Local energies for the spin-3/2 XXZ model on a star with three arms

The bonds ⟨ij⟩ are 1–2, 1–3, 1–4. H = Σ J [SᵢˣSⱼˣ + SᵢʸSⱼʸ + Δ SᵢᶻSⱼᶻ], in the sector whose total Sᶻ is N below its maximum. Enclose the lowest eigenvalue E₀ for
  (a) N = 4; J = 4; Δ = 0
  (b) N = 4; J = 4; Δ = −1/2

Bounds are rounded outwards (lower ones down, upper ones up). Percentages come from the rounded numbers as printed.

(a) Turn site 1 by π about z, which reverses the sign of the transverse terms (Marshall). Label each site by its number m of steps down from Sᶻ = 3/2, and write each coefficient as ψ times the root of the product of the binomial coefficients C(3, m). No off-diagonal element is positive, so by Perron–Frobenius some ground state is nonnegative and has every symmetry. Up to the site permutations (2 3 4) and (2 3), the amplitudes (with their weights) are ψ₁ on 3100 (9), ψ₂ on 2200 (27), ψ₃ on 2110 (81), ψ₄ on 1300 (9), ψ₅ on 1210 (162), ψ₆ on 1111 (81), ψ₇ on 0310 (18), ψ₈ on 0220 (27), ψ₉ on 0211 (81). The weight w counts the configurations that share an amplitude, times that product. H is symmetric for the squared norm Σ wψ², and ⟨H⟩ = Σ wψ(Hψ)/Σ wψ². On the amplitudes, H acts as
  (Hψ)₁ = −12ψ₂ − 36ψ₃
  (Hψ)₂ = −4ψ₁ − 4ψ₄ − 24ψ₅
  (Hψ)₃ = −4ψ₁ − 16ψ₅ − 12ψ₆
  (Hψ)₄ = −12ψ₂ − 12ψ₇
  (Hψ)₅ = −4ψ₂ − 8ψ₃ − 2ψ₇ − 4ψ₈ − 6ψ₉
  (Hψ)₆ = −12ψ₃ − 12ψ₉
  (Hψ)₇ = −6ψ₄ − 18ψ₅
  (Hψ)₈ = −24ψ₅
  (Hψ)₉ = −12ψ₅ − 12ψ₆
The row sums are −48, −32, −32, −24, −24, −24, −24, −24, −24, so E₀ ≥ −48 (Gershgorin).

For any positive ψ, the lowest level is a weighted average of the entry-by-entry ratios Hψ/ψ, as the overlap of ψ with that nonnegative ground state shows. So the least ratio is a lower bound (Barta), while ⟨H⟩ is an upper bound. ψ = (5, 3, 3, 2, 2, 2, 2, 2, 2) gives Hψ = (−144, −76, −76, −60, −60, −60, −48, −48, −48), with ratios of about −28.8, −25.33, −25.33, −30, −30, −30, −24, −24, −24. The least gives E₀ ≥ −30, and ⟨H⟩ = (−6480 − 6156 − 18468 − 1080 − 19440 − 9720 − 1728 − 2592 − 7776)/(225 + 243 + 729 + 36 + 648 + 324 + 72 + 108 + 324) = −8160/301 ≤ −27.1096.

ψ = (20, 11, 11, 8, 8, 8, 7, 7, 7) gives Hψ = (−528, −304, −304, −216, −216, −216, −192, −192, −192), with ratios of about −26.4, −27.64, −27.64, −27, −27, −27, −27.43, −27.43, −27.43. The least gives E₀ ≥ −304/11 ≥ −27.6364, and ⟨H⟩ = (−95040 − 90288 − 270864 − 15552 − 279936 − 139968 − 24192 − 36288 − 108864)/(3600 + 3267 + 9801 + 576 + 10368 + 5184 + 882 + 1323 + 3969) ≤ −27.2258.

Hence −27.6364 ≤ E₀ ≤ −27.2258, a gap of 1.5% of the trial energy's depth below the best unsymmetrized configuration (at 0). Numerically (uncertified) E₀ ≈ −27.2290, so the lower bound has over 99% of the slack.

(b) Now
  (Hψ)₁ = (21/2)ψ₁ − 12ψ₂ − 36ψ₃
  (Hψ)₂ = −4ψ₁ + (5/2)ψ₂ − 4ψ₄ − 24ψ₅
  (Hψ)₃ = −4ψ₁ + (5/2)ψ₃ − 16ψ₅ − 12ψ₆
  (Hψ)₄ = −12ψ₂ − (3/2)ψ₄ − 12ψ₇
  (Hψ)₅ = −4ψ₂ − 8ψ₃ − (3/2)ψ₅ − 2ψ₇ − 4ψ₈ − 6ψ₉
  (Hψ)₆ = −12ψ₃ − (3/2)ψ₆ − 12ψ₉
  (Hψ)₇ = −6ψ₄ − 18ψ₅ − (3/2)ψ₇
  (Hψ)₈ = −24ψ₅ − (3/2)ψ₈
  (Hψ)₉ = −12ψ₅ − 12ψ₆ − (3/2)ψ₉
The row sums are −75/2, −59/2, −59/2, −51/2, −51/2, −51/2, −51/2, −51/2, −51/2, so E₀ ≥ −75/2.

ψ = (5, 4, 4, 3, 3, 3, 3, 3, 3) gives Hψ = (−279/2, −94, −94, −177/2, −177/2, −177/2, −153/2, −153/2, −153/2), with ratios −27.9, −23.5, −23.5, −29.5, −29.5, −29.5, −25.5, −25.5, −25.5. The least gives E₀ ≥ −59/2 = −29.5, and ⟨H⟩ = (−12555/2 − 10152 − 30456 − 4779/2 − 43011 − 43011/2 − 4131 − 12393/2 − 37179/2)/(225 + 432 + 1296 + 81 + 1458 + 729 + 162 + 243 + 729) ≤ −26.6495.

ψ = (20, 15, 15, 13, 13, 13, 13, 13, 13) gives Hψ = (−510, −813/2, −813/2, −711/2, −711/2, −711/2, −663/2, −663/2, −663/2), with ratios of about −25.5, −27.1, −27.1, −27.35, −27.35, −27.35, −25.5, −25.5, −25.5. The least gives E₀ ≥ −711/26 ≥ −27.3462, and ⟨H⟩ = (−91800 − 329265/2 − 987795/2 − 83187/2 − 748683 − 748683/2 − 77571 − 232713/2 − 698139/2)/(3600 + 6075 + 18225 + 1521 + 27378 + 13689 + 3042 + 4563 + 13689) ≤ −26.7802.

Hence −27.3462 ≤ E₀ ≤ −26.7802, a gap of 2.2% of the trial energy's depth below the best unsymmetrized configuration (at −3/2). Numerically E₀ ≈ −26.7976, so the lower bound has 97% of the slack.